The order of the levels of a hybrid string potential for strangeonium

In the continuum in three dimensions, H = −2∇² + V(r), in GeV and GeV⁻¹, for two quarks of mass 0.5, with V(r) = √(1.25 + 0.04r²) + 0.05/r. A level's label starts with its number of radial nodes plus one. In what order do the lowest levels come, and how short a proof does each step have?

Bounds are rounded outwards (lower ones down, upper ones up), and each staircase's heights away from the curve that it bounds, sometimes with an extra margin. Gaps between levels come from the printed numbers.

At a fixed energy ε, the reduced radial function obeys w″ = Qw, with Q = ℓ(ℓ + 1)/r² + 0.5(V − ε). By Sturm's theorem its zeros count the sector's levels below ε, and raising Q can only remove zeros. So a staircase above Q can prove that one level is below ε, and a staircase below Q that the next is above. The table lists consecutive levels from a validated integration, with the running number of states, not counting spin. It then gives the uncertified kinetic energy, the gap to the next level, between the middles of their intervals and relative to the lower one's kinetic energy, a separating ε, and the fewest steps found for the two staircases, with at most 60 each and round radii.

level | E between | states | ⟨T⟩ | gap | ε | steps
1s | 1.6555 and 1.6556 | 1 | 0.238 | 133% | 1.8 | 7 + 2
1p | 1.9726 and 1.9727 | 4 | 0.381 | 75% | 2.1 | 9 + 4
2s | 2.2584 and 2.2585 | 5 | 0.493 | 3.7% | – | none found
1d | 2.2765 and 2.2766 | 10 | 0.510 | 51% | 2.4 | 9 + 8
2p | 2.5383 and 2.5384 | 13 | 0.609 | 4.8% | – | none found
1f | 2.5675 and 2.5676 | 20 | 0.630 | 36% | 2.68 | 9 + 7
3s | 2.7970 and 2.7971 | 21 | 0.706 | 2.0% | – | none found
2d | 2.8109 and 2.8110 | 26 | 0.718 | 5.0% | – | none found
1g | 2.8467 and 2.8468 | 35 | 0.741 | – | – | –

Three of these pairs of staircases are written out below. On a step of height ±k², let a be k times its length. Then y = w′/w becomes k(y + k tanh a)/(k + y tanh a) for +k², and k(y − k tan a)/(k + y tan a) for −k². w starts at zero, and the last step adds a zero if it's entered with y < −k. A wall is an infinitely high step, which starts w at zero or ends the count. Each row gives the radius where a step ends, its height (proved in interval arithmetic), a, the new y and the zeros so far. The proof itself uses unrounded a and y.

For 1p < 2.1, Q = 2/r² + 0.025/r − 1.05 + 0.05√(125 + 4r²), and a staircase above Q must give at least one zero:
r | height | a | y | zeros
1.15 | wall | – | ∞ | 0
2.15 | 1.055 | 1.027 | 1.329 | 0
3.1 | −0.006 | 0.07359 | 0.5843 | 0
5.5 | −0.194 | 1.057 | −0.05858 | 0
6.6 | −0.135 | 0.4042 | −0.2315 | 0
7.7 | −0.061 | 0.2717 | −0.4065 | 0
9.3 | 0.061 | 0.3952 | −0.8221 | 0
13.5 | 0.425 | 2.738 | 0.7010 | 1
∞ | wall | – | – | 1

For 2s > 2.1, Q = 0.025(1/r − 42 + 2√(125 + 4r²)), and a staircase below Q must give at most one zero:
r | height | a | y | zeros
6 | −0.458 | 4.061 | 0.5164 | 1
7.8 | −0.226 | 0.8557 | −0.01376 | 1
9.9 | −0.088 | 0.6230 | −0.2347 | 1
∞ | 0.089 | – | k ≈ 0.2983 | 1

For 1d < 2.4, Q = 6/r² + 0.025/r − 1.2 + 0.05√(125 + 4r²), and a staircase above Q must give at least one zero:
r | height | a | y | zeros
1.8 | wall | – | ∞ | 0
2.85 | 1.254 | 1.176 | 1.356 | 0
3.7 | 0.175 | 0.3556 | 0.7115 | 0
4.5 | −0.084 | 0.2319 | 0.4071 | 0
7 | −0.178 | 1.055 | −0.1246 | 0
8.3 | −0.109 | 0.4292 | −0.3333 | 0
10 | 0.009 | 0.1613 | −0.7259 | 0
14.5 | 0.385 | 2.792 | 0.6830 | 1
∞ | wall | – | – | 1

For 2p > 2.4, Q = 2/r² + 0.025/r − 1.2 + 0.05√(125 + 4r²), and a staircase below Q must give at most one zero:
r | height | a | y | zeros
1.4 | 0.414 | 0.9008 | 0.8978 | 0
2.3 | −0.207 | 0.4095 | 0.3772 | 0
7.2 | −0.382 | 3.029 | 0.4808 | 1
8.5 | −0.247 | 0.6461 | 0.06130 | 1
9.8 | −0.153 | 0.5085 | −0.1441 | 1
11.5 | −0.049 | 0.3763 | −0.3118 | 1
16 | 0.095 | 1.387 | −0.3717 | 1
∞ | 0.504 | – | k ≈ 0.7099 | 1

For 1f < 2.68, Q = 12/r² + 0.025/r − 1.34 + 0.05√(125 + 4r²), and a staircase above Q must give at least one zero:
r | height | a | y | zeros
3 | wall | – | ∞ | 0
4.4 | 0.637 | 1.117 | 0.9894 | 0
5.6 | −0.003 | 0.06573 | 0.4503 | 0
8.3 | −0.161 | 1.083 | −0.09835 | 0
9.3 | −0.113 | 0.3362 | −0.2404 | 0
10.5 | −0.039 | 0.2370 | −0.4080 | 0
12 | 0.07 | 0.3969 | −0.7371 | 0
16.5 | 0.448 | 3.012 | 0.7401 | 1
∞ | wall | – | – | 1

For 3s > 2.68, Q = 0.005(5/r − 268 + 10√(125 + 4r²)), and a staircase below Q must give at most two zeros:
r | height | a | y | zeros
4.8 | −0.748 | 4.151 | 0.5435 | 1
8.5 | −0.598 | 2.861 | 0.9605 | 2
9.9 | −0.32 | 0.7920 | 0.1424 | 2
11 | −0.201 | 0.4932 | −0.08420 | 2
12 | −0.104 | 0.3225 | −0.2103 | 2
13.5 | −0.015 | 0.1837 | −0.3423 | 2
∞ | 0.122 | – | k ≈ 0.3493 | 2